Raising a lower bound for paired electrons, a few operators at a time: 6 electrons in 5 orbitals of diaminocarbene

Diaminocarbene (CH₄N₂, SMILES N[C]N, with its heavy atoms numbered from the left). Bond lengths in Å: N1–C, C–N3 1.33; N3–H6 1.02. We keep 6 electrons in 5 localized RHF/cc-pVDZ orbitals, and freeze the other 18. Filled in the mean field: 1 = σ(N3–H6), 2 = π(N1–C), 3 = π(C–N3). Empty: 4 = π*(N1–C–N3), 5 = σ*(N3–H6).

We keep only the states in which every orbital is empty or holds a pair (seniority zero), so that each orbital is a pseudospin. Let b_p remove the pair from orbital p, and n_p = b_p†b_p. Operators on different orbitals commute, b_p b_p = 0 and b_p b_p† = 1 − n_p. Then H = Σ ε_p n_p + Σ_(p<q) [V_pq n_p n_q + K_pq (b_p†b_q + b_q†b_p)], where ε is the energy of a pair, V the repulsion of two pairs and K the exchange integral. It is defined by these rounded values, in millihartree, and any others are zero.
ε1 = −5319, ε2 = −3412, ε3 = −4504, ε4 = −2985, ε5 = −3318
V12 = 915, V13 = 2007, V14 = 1261, V15 = 2368, V23 = 997, V24 = 1442, V25 = 885, V34 = 1442, V35 = 1906, V45 = 1223
K13 = 41, K14 = 9, K15 = 166, K23 = 6, K24 = 71, K34 = 71, K35 = 21, K45 = 6

E₀ is the lowest energy of this H for 3 pairs. Leaving out states can only raise the energy, so a lower bound for this H is not one for the whole active space. ⟨H⟩ is linear in the moments, the expectation values of normal-ordered products. As H is real, we can take the state to be real, so that a product and its adjoint have the same moment. Minimizing ⟨H⟩ over all values of the moments that meet a chosen set of necessary conditions is a semidefinite program, and gives a lower bound (the moment or sum-of-squares hierarchy, or bootstrap).

The conditions that we impose are:
- Products of occupations have the moments of some probability distribution over determinants with 3 pairs. Any other moment has the box bounds ±0.5.
- The square O†O has ⟨O†O⟩ ≥ 0 for every real combination O of the operators in a chosen basis, so that their moment matrix ⟨A†B⟩ is positive semidefinite. The basis can hold products of b, b† and n on up to two orbitals. The matrix has a block for each change in the number of pairs: b (with nb), b† (with nb†), b†b (with 1, n and nn), bb and b†b†. A moment enters the program when it first appears in H or in a condition, so a larger basis can bring new unknowns. So we test a candidate on the known part of its matrix, leaving out the operators whose products with it are new moments.

This H is small enough to diagonalize, so we do that first. To make a trial state, we take the main kets of the exact lowest state, and optimize and round their amplitudes. This trial state, which we don't normalize, gives an upper bound. Its kets list the orbitals that hold a pair.
ψ = 100|1 2 3⟩ − 9|2 3 5⟩ − 6|1 2 4⟩ − 6|1 3 4⟩ − |1 2 5⟩
Its energy is U ≈ −9338.805, and its correlation energy, counted from its first ket, is 23. The orbitals hold 1.98, 1.99, 1.99, 0.01 and 0.02 electrons, each rounded separately. By the gap we mean U minus the lower bound, and by a gain or loss a rise or fall of the lower bound. We also use E₀ to judge our progress and decide when to stop.

We start with these operators in the basis:
Block b: b1, b2, b3, b4, b5
The bound is then −9384.6.

At each step we look for single operators or small groups that would rule out the current minimizer, and shortlist them, mainly by cheap estimates that use ψ. We try each candidate by solving again, and keep the one that raises the bound most per operator. Those that we show or work through are picked afterwards: the winner, and a sample that favours large gains and violations. Choices are made before rounding, and ties or very near ties are broken arbitrarily. Gains, losses and computed bounds follow from the rounded gaps, so a very small gain or loss shows as zero. Moments, matrix entries, weights and other diagnostics are each rounded from unrounded values, so they can disagree in the last digits, or show as zero when small. Numbers are computed in floating point unless they are called proved. Proved bounds are rounded outwards, and the windows between them come from the printed numbers, as do percentages. By the minimizer we mean the optimal moments, taken near their analytic centre if they aren't unique.

The dual solution is a certificate: it writes ⟨H⟩ as the bound plus nonnegative terms, such as weighted squares. A term's slack is its value in ψ, so the slacks add up to the gap and show where the bound, or ψ, falls short. In a tight certificate, an operator's square can therefore have a large weight only if the operator nearly annihilates ψ. A certificate's split into squares isn't unique, so squares that we quote in different places can come from different splits.

Step 1. The gap is 45.8. We try 23 candidates, and show 7.
Terms with most slack, taking at most one from each block: 76(0.5 + ⟨b1†b3⟩) has 38.
(a) The minimizer has ⟨b1†b3⟩ = −0.5 (0.00 in ψ; coefficient 82 in ⟨H⟩, counting every term with this moment), ⟨n1⟩ = 1, ⟨n3⟩ = 0.99 and ⟨n1n3⟩ = 0.99. For O = b3 − 0.9 n1b3 + 0.4 b1,
⟨O†O⟩ = ⟨n3⟩ + 0.81⟨n1n3⟩ + 0.16⟨n1⟩ − 1.8⟨n1n3⟩ + 0.8⟨b1†b3⟩ = 0.99 + 0.80 + 0.16 − 1.78 − 0.40 = −0.23, against 0.18 in ψ.
Adding n1b3 would bring in the new moments ⟨n1b2†b3⟩, ⟨n1b3†b4⟩ and ⟨n1b3†b5⟩. It gains 34.9.
(b) The minimizer has ⟨b1†b2⟩ = 0.5 (0.00 in ψ; coefficient 0 in ⟨H⟩), ⟨n2⟩ = 1.00 and ⟨n1n2⟩ = 1.00. For O = n1b2† − n2b1†,
⟨O†O⟩ = [⟨n1⟩ − ⟨n1n2⟩] + [⟨n2⟩ − ⟨n1n2⟩] − 2⟨b1†b2⟩ = 0.00 + 0.00 − 1.00 = −1.00, against 0.01 in ψ.
Adding n1b2† and n2b1† would constrain ⟨b1†b2⟩, whose box-bound term has slack 0.5. They gain 0.5. The new minimizer satisfies this square mainly by moving ⟨b1†b2⟩ from 0.5 to 0.
Gains from other candidates: the constant, n1 and b3†b1 → 38.0; n3b2 → 1.3; b1†, b3† and n1b3† → 38.0; b1† and n1b2† → 0.5; b2† and n2b1† → 0.5.
We keep n1b3. To see why n1b3 and b3 go together, note that n1b3|1 2 3⟩ = b3|1 2 3⟩. So this ket of ψ is annihilated by n1b3 − b3. Its square averages to 0.008 in ψ, against 1.0 for n1b3 alone. The new certificate has n1b3 in the square of b3 − n1b3 + 0.08 b1, with weight 453.

If a square averages to −v at the minimizer, forcing it up to zero should raise the bound by about kv²/2, where k is its stiffness. A new operator often gains more than that, since it allows other squares too. One extra solve gives the stiffness of every square: 1/k = gᵀ(∇²Φ)⁻¹g, where g is the gradient of that average with respect to the independent moments, and Φ = −μ Σ log det is the interior-point solver's barrier, summed over the blocks and scalar inequalities, at the central path's point with μ = gap/200. These estimates can be a poor guide, so we leave them out at steps where box bounds account for much of the gap, and out of a step's table, or its set of worked examples, if that has an estimate far above the gap.

Step 2. The gap is 10.94. We try 24 candidates, and show 7.
Terms with most slack: the square of b3 − 0.98 n1b3 + 0.53 b5 + 0.19 b4 + … with weight 425 has 7.5.
The off-diagonal moments that lower the minimizer's energy most, relative to ψ, are ⟨b1†b5⟩ = −0.113 (−0.089 in ψ; coefficient 332 in ⟨H⟩), ⟨b1†b3⟩ = −0.08 (0.00 in ψ; coefficient 82 in ⟨H⟩), ⟨b2†b3⟩ = −0.5 (0.00 in ψ; coefficient 12 in ⟨H⟩) and ⟨b1†b4⟩ = −0.034 (0.000 in ψ; coefficient 18 in ⟨H⟩).
The minimizer has ⟨b2†b3⟩ = −0.5 (0.00 in ψ; coefficient 12 in ⟨H⟩), ⟨n2⟩ = 1.00, ⟨n3⟩ = 0.99 and ⟨n2n3⟩ = 0.99. For O = n2b3† + n3b2†,
⟨O†O⟩ = [⟨n2⟩ − ⟨n2n3⟩] + [⟨n3⟩ − ⟨n2n3⟩] + 2⟨b2†b3⟩ = 0.01 + 0.00 − 1.00 = −0.99, against 0.01 in ψ.
Adding n2b3† and n3b2† would give the enlarged matrix the lowest eigenvalue −0.50, whose eigenvector's square has stiffness 98, which suggests a gain of 12, except that a gain can't exceed the gap. They gain 1.53.
Other candidates:
add | lowest eigenvector of the enlarged matrix | eigenvalue −v | eigenvector's square in ψ | k | kv²/2 | gain
1, b2†b3, n3 | 0.7 b2†b3 − 0.4 n3 + 0.6 | −0.38 | 0.029 | 150 | 11 | 1.53
b2†b1, b3†b1 | 0.7 b2†b1 + 0.7 b3†b1 | −0.45 | 0.007 | 90 | 9.1 | 1.37
n3b1 | 0.5 b1 + 0.5 b3 − 0.5 n3b1 − 0.5 n1b3 | −0.039 | 0.0042 | 4100 | 3.1 | 3.15
n3b2 | 0.7 b2 − 0.6 n3b2 + 0.3 b3 + 0.04 n1b3 | −0.12 | 0.12 | 450 | 3.2 | 1.88
b3†, n1b2† | 0.7 n1b2† + 0.7 b3† | −0.45 | 0.007 | 90 | 9.1 | 1.37
n1b2†, n2b1† | 0.7 n1b2† − 0.7 n2b1† | −0.49 | 0.006 | 23 | 2.8 | 0.52
We keep n3b1. The new certificate has n3b1 in the square of b3 − n1b3 + 0.08 b1 − 0.08 n3b1, with weight 453.

In tables, O combines the new operators, and perhaps some already in the basis, so that its square has a negative average at the minimizer.

Step 3. The gap is 7.79. We try 24 candidates, and show 8.
Terms with most slack: the square of b3 − 0.99 n1b3 + 0.17 b4 + 0.16 b5 + … with weight 456 has 3.7; 3.0(0.5 + ⟨b2†b3⟩) has 1.5.
The minimizer has ⟨b2†b3⟩ = −0.5 (0.00 in ψ; coefficient 12 in ⟨H⟩), ⟨n2⟩ = 1.00, ⟨n3⟩ = 0.99 and ⟨n2n3⟩ = 0.99. For O = n2b3† + 0.7 b2† + 0.7 n3b2†,
⟨O†O⟩ = [⟨n2⟩ − ⟨n2n3⟩] + 0.49[1 − ⟨n2⟩] + 0.49[⟨n3⟩ − ⟨n2n3⟩] + 2.8⟨b2†b3⟩ + 0.98[⟨n3⟩ − ⟨n2n3⟩] = 0.01 + 0.00 + 0.00 − 1.40 + 0.00 = −1.39, against 0.02 in ψ.
Adding b2†, n2b3† and n3b2† gains 1.49.
Other candidates:
add | O | ⟨O†O⟩ | in ψ | gain
b2†b1, b3†b1 | b2†b1 + b3†b1 | −1.0 | 0.01 | 1.43
n1b5 | b5 − 0.6 n1b5 + 0.1 b1 | −0.011 | 0.0002 | 4.54
n3b4 | n3b4 + 0.04 n3b1 | −0.0012 | 0.0051 | 0.11
n3b5 | n3b5 + 0.1 n3b1 | −0.013 | 0.0001 | 4.53
b2†, b3† | b2† + b3† | −1.0 | 0.01 | 1.46
n1b2†, n2b1† | n1b2† − n2b1† | −1.0 | 0.01 | 0.53
n2b3†, n3b2† | n2b3† + n3b2† | −1.0 | 0.01 | 1.49
We keep n1b5. The new certificate has n1b5 in the square of n1b5 − b5 − 0.08 b1 + …, with weight 525.

Step 4. The gap is 3.25. We try 24 candidates, and show 9.
(a) The minimizer has ⟨b2†b3⟩ = −0.5 (0.00 in ψ; coefficient 12 in ⟨H⟩), ⟨n2⟩ = 1.00, ⟨n3⟩ = 1.00 and ⟨n2n3⟩ = 1.00. For O = b2†b3 + 0.8 n2 − 0.5 n2n3,
⟨O†O⟩ = [⟨n3⟩ − ⟨n2n3⟩] + 0.64⟨n2⟩ + 0.25⟨n2n3⟩ + 1.6⟨b2†b3⟩ − 0.8⟨n2n3⟩ = 0.00 + 0.64 + 0.25 − 0.80 − 0.80 = −0.71, against 0.10 in ψ.
Adding n2, b2†b3 and n2n3 would constrain ⟨b2†b3⟩, whose box-bound term has slack 1.71. They gain 1.73.
(b) For O = b3 − 0.9 n2b3 + 0.4 b2,
⟨O†O⟩ = ⟨n3⟩ + 0.81⟨n2n3⟩ + 0.16⟨n2⟩ − 1.8⟨n2n3⟩ + 0.8⟨b2†b3⟩ = 1.00 + 0.81 + 0.16 − 1.80 − 0.40 = −0.23, against 0.18 in ψ.
Adding n2b3 would bring in 4 new moments. It gains 1.66.
(c) For O = b2† + n2b3†,
⟨O†O⟩ = [1 − ⟨n2⟩] + [⟨n2⟩ − ⟨n2n3⟩] + 2⟨b2†b3⟩ = 0.00 + 0.00 − 1.00 = −1.00, against 0.01 in ψ.
Adding b2† and n2b3† would constrain ⟨b2†b3⟩, whose box-bound term has slack 1.71. They gain 1.72.
Gains from other candidates: n1b2, n2b3 and n3b2 → 2.14; n2b1 → 0.50; n3b2 → 1.44; b3† and n3b2† → 1.73; n1b3† and n3b2† → 1.44; n2b3† and n3b2† → 1.73.
We keep n2b3. Note that n2b3|1 2 3⟩ = b3|1 2 3⟩. So this ket of ψ is annihilated by n2b3 − b3. Its square averages to 0.004 in ψ, against 1.0 for n2b3 alone. The new certificate has n2b3 in the square of b3 − 0.98 n2b3 + 0.05 b2 + …, with weight 37.

Step 5. The gap is 1.590. We try 22 candidates, and show 7.
Terms with most slack: the square of b5 + 0.99 n1b5 + 0.73 b4 + 0.53 b1 + … with weight 191 has 0.60; 0.94(0.5 − ⟨b1†b2⟩) has 0.47.
Off the diagonal, the energy is lowered most by ⟨b1†b4⟩ = −0.04 (0.00 in ψ; coefficient 18 in ⟨H⟩), ⟨b1†b3⟩ = −0.007 (0.001 in ψ; coefficient 82 in ⟨H⟩), ⟨b2†b3⟩ = −0.04 (0.00 in ψ; coefficient 12 in ⟨H⟩) and ⟨b2†b4⟩ = −0.0616 (−0.0591 in ψ; coefficient 142 in ⟨H⟩).
The minimizer has ⟨b2†b5⟩ = −0.044 (0.00 in ψ; coefficient 0 in ⟨H⟩), ⟨n1⟩ = 0.992, ⟨n2⟩ = 0.998, ⟨n5⟩ = 0.008, ⟨n1n2⟩ = 0.992, ⟨n1n5⟩ = 0.000 and ⟨n1b2†b5⟩ = 0.000. For O = b1†b2† + b1†b5†,
⟨O†O⟩ = [1 − ⟨n1⟩ − ⟨n2⟩ + ⟨n1n2⟩] + [1 − ⟨n1⟩ − ⟨n5⟩ + ⟨n1n5⟩] + 2[⟨b2†b5⟩ − ⟨n1b2†b5⟩] = 0.002 + 0.000 − 0.088 = −0.086, against 0 in ψ.
Adding b1†b2† and b1†b5† gains 0.468.
Other candidates:
add | O | ⟨O†O⟩ | in ψ | gain
b1†b3, b2†b3 | b1†b3 − b2†b3 | −0.92 | 0.012 | 0.441
n1b2 | b2 − 0.9 n1b2 − 0.5 b1 | −0.24 | 0.27 | 0.416
n2b1 | b1 − 0.9 n2b1 − 0.4 b2 | −0.23 | 0.17 | 0.485
b1†, n1b2† | b1† − n1b2† | −1.0 | 0.01 | 0.492
n1b2†, n2b1† | n1b2† − n2b1† | −1.0 | 0.01 | 0.492
n3b1†, n3b2† | n3b1† − n3b2† | −0.92 | 0.012 | 0.441
We keep n2b1. The new certificate has n2b1 in the square of b1 − 0.65 n3b1 − 0.56 n1b3 − 0.35 n2b1 + …, with weight 60.

Step 6. The gap is 1.105. We try 22 candidates, and show 10.
Terms with most slack: the square of b5 − 0.69 n1b5 + 0.66 b4 + 0.65 b1 + … with weight 203 has 0.60.
Off the diagonal, the energy is lowered most by ⟨b1†b3⟩ = −0.007 (0.001 in ψ; coefficient 82 in ⟨H⟩), ⟨b2†b3⟩ = −0.04 (0.00 in ψ; coefficient 12 in ⟨H⟩) and ⟨b3†b5⟩ = −0.015 (−0.010 in ψ; coefficient 42 in ⟨H⟩).
The minimizer has ⟨b2†b3⟩ = −0.039 (0.00 in ψ; coefficient 12 in ⟨H⟩), ⟨n2⟩ = 0.998, ⟨n3⟩ = 0.995 and ⟨n2n3⟩ = 0.993. For O = n2b3† + 0.7 b2† + 0.7 n3b2†,
⟨O†O⟩ = [⟨n2⟩ − ⟨n2n3⟩] + 0.49[1 − ⟨n2⟩] + 0.49[⟨n3⟩ − ⟨n2n3⟩] + 2.8⟨b2†b3⟩ + 0.98[⟨n3⟩ − ⟨n2n3⟩] = 0.005 + 0.001 + 0.001 − 0.109 + 0.002 = −0.100, against 0.021 in ψ.
Adding b2†, n2b3† and n3b2† would give eigenvalue −0.052 and stiffness 77, so we expect 0.10. They gain 0.077.
Other candidates:
add | eigenvector | −v | in ψ | k | kv²/2 | gain
1, b2†b4, b3†b2 | 0.9 b2†b4 + 0.4 b3†b2 + 0.07 | −0.0024 | 0.00084 | 88000 | 0.25 | 0.131
b1†b2, b3†b2, b5†b2 | 0.8 b1†b2 + 0.6 b3†b2 + 0.08 b5†b2 | −0.0058 | 0.0011 | 50000 | 0.84 | 0.267
n1b2 | 0.5 b2 − 0.5 n1b2 + 0.5 b3 − 0.3 b1 + … | −0.015 | 0.0029 | 69 | 0.008 | 0.016
n2b5 | 0.8 n2b5 + 0.5 b5 + 0.1 n1b5 + 0.06 n2b1 + … | −0.0020 | 0.00015 | 9500 | 0.019 | 0.027
n3b2 | 0.5 b2 + 0.5 b3 − 0.5 n3b2 − 0.4 n2b3 + … | −0.020 | 0.0035 | 250 | 0.050 | 0.079
b2†, b3† | 0.7 b2† + 0.7 b3† | −0.036 | 0.0071 | 150 | 0.10 | 0.075
b3†, n3b2† | 0.7 n3b2† + 0.7 b3† | −0.036 | 0.0071 | 150 | 0.10 | 0.077
n2b3†, n3b2† | 0.7 n3b2† + 0.7 n2b3† | −0.036 | 0.0071 | 150 | 0.10 | 0.077
b2†b3†, b2†b4† | 0.7 b2†b4† − 0.7 b2†b3† | −0.0022 | 0 | 43000 | 0.10 | 0.080
We keep b1†b2, b3†b2 and b5†b2. Note that b1†b2|2 3 5⟩ = b5†b2|1 2 3⟩. These kets have amplitudes −9 and 100 in ψ, so they cancel in b1†b2 + 0.09 b5†b2. Its square averages to 0.000029 in ψ, against 0.0080 for b1†b2 alone. The new certificate has b5†b2 in the square of b1†b2 + 0.18 b3†b2 + 0.09 b5†b2, with weight 158.

Step 7. The gap is 0.838. We try 26 candidates, and show 8.
Slack in each block or other part of the certificate, leaving out any that rounds to zero: determinants 0.01, b†b 0.02, b 0.81.
add | eigenvector | −v | in ψ | k | kv²/2 | gain
1, n2 | 0.6 b3†b2 − 0.5 n2 − 0.4 b1†b2 + 0.5 + … | −0.058 | 0.0051 | 840 | 1.4 | 0.275
1, n2n3 | 0.6 b3†b2 − 0.5 n2n3 − 0.4 b1†b2 + 0.5 + … | −0.057 | 0.0060 | 820 | 1.3 | 0.272
n1b2 | 0.5 b1 − 0.5 b2 + 0.5 n1b2 − 0.4 n2b1 + … | −0.021 | 0.0030 | 360 | 0.079 | 0.132
n3b2 | 0.5 b2 − 0.5 n2b3 − 0.5 n3b2 + 0.3 b3 + … | −0.040 | 0.0053 | 450 | 0.36 | 0.247
n3b4 | 0.7 b4 − 0.5 n3b4 + 0.3 n2b3 − 0.3 b3 + … | −0.0021 | 0.00054 | 96000 | 0.21 | 0.188
b2†, n2b3† | 0.7 n2b3† + 0.7 b2† | −0.066 | 0.0071 | 440 | 1.0 | 0.213
n2b3†, n3b2† | 0.7 n2b3† + 0.7 n3b2† | −0.066 | 0.0071 | 440 | 1.0 | 0.214
b1†b2†, b2†b3† | 0.7 b1†b2† + 0.7 b2†b3† | −0.0022 | 0 | 440000 | 1.1 | 0.179
We keep n3b2. Note that n3b2|1 2 3⟩ = b2|1 2 3⟩. So this ket of ψ is annihilated by n3b2 − b2. Its square averages to 0.004 in ψ, against 1.0 for n3b2 alone. The new certificate has n3b2 in the square of n3b2 − b2 − 0.8 b3 + 0.72 n2b3 + …, with weight 3.2.

Step 8. The gap is 0.591. We try 23 candidates, and show 9.
Terms with most slack: the square of b5 + 0.93 b4 + 0.41 b1 + 0.28 b3 + … with weight 331 has 0.34.
(a) The minimizer has ⟨n2⟩ = 0.9949, ⟨n2n3⟩ = 0.9929, ⟨n2n4⟩ = 0.00 and ⟨n2b3†b4⟩ = −0.059. For O = b3†b2 + 0.06 b4†b2,
⟨O†O⟩ = [⟨n2⟩ − ⟨n2n3⟩] + 0.0036[⟨n2⟩ − ⟨n2n4⟩] + 0.12⟨n2b3†b4⟩ = 0.00200 + 0.00358 − 0.00708 = −0.00150, against 0.00013 in ψ.
Adding b4†b2 would bring in the new moment ⟨n2b4†b5⟩, and give eigenvalue −0.0015 and stiffness 20000, so we expect 0.023. It gains 0.021.
(b) The minimizer has ⟨b1†b3⟩ = −0.0013 (0.0009 in ψ; coefficient 82 in ⟨H⟩). For A = b1†b2† and B = b2†b3†,
⟨A†A⟩ = 1 − ⟨n1⟩ − ⟨n2⟩ + ⟨n1n2⟩ = 0
⟨A†B⟩ = ⟨b1†b3⟩ − ⟨n2b1†b3⟩ = −0.0022, ⟨B†B⟩ = 1 − ⟨n2⟩ − ⟨n3⟩ + ⟨n2n3⟩ = 0.0002
So O = A + B has ⟨O†O⟩ = −0.0042, against 0 in ψ.
Adding b1†b2† and b2†b3† would give eigenvalue −0.0021 and stiffness 260000, so we expect 0.57. They gain 0.141.
(c) The minimizer has ⟨b1†b2⟩ = 0.046 (0.00 in ψ; coefficient 0 in ⟨H⟩), ⟨n1⟩ = 0.99 and ⟨n1n2⟩ = 0.987. For O = b1 − b2 + n1b2 − n2b1,
⟨O†O⟩ = ⟨n1⟩ + ⟨n2⟩ + 2⟨n1n2⟩ − 2⟨b1†b2⟩ − 4⟨n1n2⟩ = 0.990 + 0.995 + 1.974 − 0.092 − 3.948 = −0.081, against 0.012 in ψ.
Adding n1b2 would bring in the new moment ⟨n1b2†b4⟩, and give eigenvalue −0.026 and stiffness 93, so we expect 0.031. It gains 0.029.
Gains from other candidates: b1†b5 → 0.012; n1b4 → 0.031; n2b5 → 0.035; b4†, n2b3† and n3b2† → 0.051; n1b2† and n2b1† → 0.022; n2b3†, n3b2† and n3b4† → 0.051.
We keep b1†b2† and b2†b3†.

Step 9. The gap is 0.450. We try 29 candidates, and show 9.
Off the diagonal, the energy is lowered most by ⟨b1†b4⟩ = −0.011 (0.000 in ψ; coefficient 18 in ⟨H⟩), ⟨b3†b5⟩ = −0.0129 (−0.0098 in ψ; coefficient 42 in ⟨H⟩) and ⟨b2†b3⟩ = −0.003 (0.004 in ψ; coefficient 12 in ⟨H⟩).
add | eigenvector | −v | in ψ | k | kv²/2 | gain
1, n2 | 0.7 b1†b2 + 0.5 n2 + 0.06 b5†b2 − 0.5 + … | −0.050 | 0.0016 | 210 | 0.26 | 0.064
n1, n2 | 0.7 b1†b2 − 0.5 n1 + 0.5 n2 + 0.06 b5†b2 + … | −0.048 | 0.0034 | 210 | 0.24 | 0.064
n1, n1n2 | 0.7 b1†b2 − 0.5 n1 + 0.5 n1n2 + 0.06 b5†b2 + … | −0.050 | 0.0016 | 210 | 0.26 | 0.064
n3 | b1†b2 + 0.09 b5†b2 − 0.07 n3 + … | −0.0050 | 0.0050 | 5100 | 0.064 | 0.063
n1n3 | b1†b2 + 0.09 b5†b2 − 0.07 n1n3 + … | −0.0051 | 0.0051 | 4900 | 0.064 | 0.063
n1b2 | 0.6 n2b1 − 0.6 n1b2 − 0.3 b1 + 0.3 b2 + … | −0.045 | 0.0060 | 210 | 0.21 | 0.060
n1b4 | 0.7 b4 − 0.5 n1b4 − 0.4 n2b1 + 0.3 b1 + … | −0.0014 | 0.00081 | 210000 | 0.21 | 0.065
n2b1†, n3b2† | 0.7 n3b2† − 0.7 n2b1† | −0.066 | 0.0057 | 110 | 0.24 | 0.060
b2†b4† | 0.7 b1†b2† + 0.7 b2†b4† + … | −0.0043 | 0 | 25000 | 0.23 | 0.065
We keep n1b4.

Step 10. The gap is 0.385. We try 30 candidates, and show 10.
Slack by part: determinants 0.010, b†b 0.027, b 0.348.
Terms with most slack: the square of b4 + 0.07 b2 + 0.07 b3 + 0.03 b5 + … with weight 1186 has 0.19.
add | eigenvector | −v | in ψ | k | kv²/2 | gain
1, n2 | 0.7 b1†b2 + 0.5 n2 − 0.2 b3†b2 − 0.5 + … | −0.0051 | 0.0014 | 220 | 0.003 | 0.003
1, n2, b4†b2 | 0.6 b3†b2 − 0.5 n2 − 0.3 b1†b2 + 0.5 + … | −0.0061 | 0.00055 | 850 | 0.016 | 0.034
n2b4 | 0.8 n2b4 + 0.5 n1b4 + 0.4 b4 + 0.05 n2b1 + … | −0.00050 | 0.00015 | 1000 | <0.001 | 0.002
n2b5 | 0.8 n2b5 + 0.5 n1b5 + 0.4 b5 + 0.06 n2b1 + … | −0.00028 | 0.000077 | 690000 | 0.027 | 0.035
n3b4 | 0.8 n3b4 − 0.6 n1b4 − 0.2 b4 − 0.04 n1b3 + … | −0.000090 | 0.000032 | 10000 | <0.001 | 0.010
n3b5 | 0.8 n3b5 + 0.5 b5 + 0.07 n3b1 + 0.05 b1 + … | −0.00015 | 0.000071 | 110000 | 0.001 | 0.005
b2†, n2b3†, n2b4† | 0.7 n2b3† + 0.7 b2† + 0.08 n2b4† | −0.0066 | 0.00011 | 7500 | 0.16 | 0.028
n2b3†, n3b2†, n3b4† | 0.7 n2b3† + 0.7 n3b2† + 0.08 n3b4† | −0.0067 | 0.00011 | 7400 | 0.17 | 0.029
b1b2, b2b3, b2b5 | b2b5 + 0.09 b1b2 + 0.013 b2b3 | −0.00013 | 0.000044 | 2400000 | 0.020 | 0.012
b2†b5† | b1†b2† + 0.1 b2†b3† + 0.1 b2†b5† | −0.000044 | 0.000044 | 14000000 | 0.014 | 0.020
We keep n2b5. Note that n2b5|2 3 5⟩ = n2b1|1 2 3⟩. These kets have amplitudes −9 and 100 in ψ, so they cancel in n2b5 + 0.09 n2b1. Its square averages to 0.00013 in ψ, against 0.0081 for n2b5 alone. The new certificate has n2b5 in the square of n2b5 − 0.61 b5 + 0.15 n1b5 + 0.09 n2b1 + …, with weight 4221.

Step 11. The gap is 0.350. We try 29 candidates.
As a check, we then solve for each operator not yet in block b†b, with these gains: the constant → 0.003; n1 → 0.003; b1†b3 → 0.000; b1†b4 → 0.000; b1†b5 → 0.001; b2†b1 → 0.000; n2 → 0.000; b2†b3 → 0.000; b2†b4 → 0.000; b2†b5 → 0.000; b3†b1 → 0.000; n3 → 0.003; b3†b4 → 0.000; b3†b5 → 0.000; b4†b1 → 0.000; b4†b2 → 0.043; b4†b3 → 0.000; n4 → 0.000; b4†b5 → 0.000; b5†b1 → 0.000; b5†b3 → 0.000; b5†b4 → 0.000; n5 → 0.000; n1n2 → 0.000; n1n3 → 0.003; n1n4 → 0.000; n1n5 → 0.000; n2n3 → 0.000; n2n4 → 0.000; n2n5 → 0.000; n3n4 → 0.000; n3n5 → 0.000; n4n5 → 0.000.
And for each not yet in block b: n1b2 → 0.000; n2b4 → 0.000; n3b4 → 0.003; n3b5 → 0.001; n4b1 → 0.003; n4b2 → 0.000; n4b3 → 0.000; n4b5 → 0.000; n5b1 → 0.000; n5b2 → 0.000; n5b3 → 0.005; n5b4 → 0.013.
The best of these is also the best of our candidates. We keep b4†b2. The new certificate has b4†b2 in the square of b1†b2 + 0.09 b5†b2 + 0.05 b3†b2 + 0.005 b4†b2, with weight 936.

With 14 operators added, the bound is −9339.112 and the gap is 0.307. We stop here, because little is left to gain in this way.

Gains from completing one block: b†b → 0.094; b → 0.013; b† → 0.094; bb → 0.001; b†b† → 0.014.
Putting every allowed operator into the basis would leave a gap of 0.213.

For a proof in whole numbers, we take the conditions that we chose, and leave out operators or split blocks wherever that loses little. We then search for whole numbers near their sum-of-squares certificate for 40⟨H⟩, by lattice reduction and simulated annealing, having found nothing good enough for 20⟨H⟩. Each Gram matrix Z below is given by its lower triangle. It is positive semidefinite, since in Gaussian elimination every pivot is positive, and so Σ Z_AB ⟨A†B⟩ ≥ 0.

b1†b2: 34990
b5†b2: 3079 271
b3†b2: 1569 140 158
b4†b2: 158 14 12 1
Pivots: 34990, 0.06, 24, 0.002

n1b5: 76095
b5: −59223 68555
n2b5: 29455 −46049 63918
b4: −122 240 −14 50687
n1b4: 335 −213 0 −1995 1951
b1: −5681 6640 −4495 360 −330 717
n2b1: 3014 −4635 6051 −158 294 −524 646
b3: −304 840 −533 2840 −74 107 −71 293
b2: 0 0 0 2840 0 0 10 240 251
n2b3: −241 −461 854 −12 0 −53 88 −108 −75 109
n3b2: 0 0 4 0 0 0 0 −80 −84 75 83
n1b3: 1043 −739 241 6 68 −88 44 −23 0 0 5 33
Pivots: 76095, 22463, 28710, 50685, 1871, 25, 0.15, 108, 25, 7.3, 0.03, 0.002

b2†b3†: 14123
b1†b2†: 1533 2424
Pivots: 14123, 2258

Subtract the averages of all these from 40⟨H⟩. For example, these coefficients of 40⟨H⟩ split as follows:
⟨b1†b3⟩: 3280 = 214 (b) + 3066 (b†b†)
⟨b1†b4⟩: 720 = 720 (b)
⟨b1†b5⟩: 13280 = 13280 (b)
⟨b2†b3⟩: 480 = 480 (b)
⟨b2†b4⟩: 5680 = 5680 (b)
⟨b3†b4⟩: 5680 = 5680 (b)
⟨b3†b5⟩: 1680 = 1680 (b)
⟨b4†b5⟩: 480 = 480 (b)
The part of the remainder that has only occupations is −16547 − 211053⟨n1⟩ − 155604⟨n2⟩ − 166330⟨n3⟩ − 170087⟨n4⟩ − 201275⟨n5⟩ + 69568⟨n1n2⟩ + 80293⟨n1n3⟩ + 52479⟨n1n4⟩ + 137071⟨n1n5⟩ + 26107⟨n2n3⟩ + 57681⟨n2n4⟩ + 63851⟨n2n5⟩ + 57680⟨n3n4⟩ + 76240⟨n3n5⟩ + 48920⟨n4n5⟩ − 58910⟨n1n2n5⟩.
Its lowest values on determinants are −373566 on n1n2n3, −373565 on n1n3n4, −373563 on n1n2n4, −373558 on n2n3n5, −373061 on n2n4n5 and −372899 on n1n2n5.
Every other moment cancels.
So E₀ ≥ −373566/40. The computed bound was −9339.112, so this shorter proof gives up 0.038.

With the trial state, we have proved −9339.150 ≤ E₀ ≤ −9338.804, a window of 0.346, or 1.5% of ψ's correlation energy. Our earlier diagonalization gave E₀ ≈ −9339.018, so the lower bound is off by 0.132 and the upper by 0.214.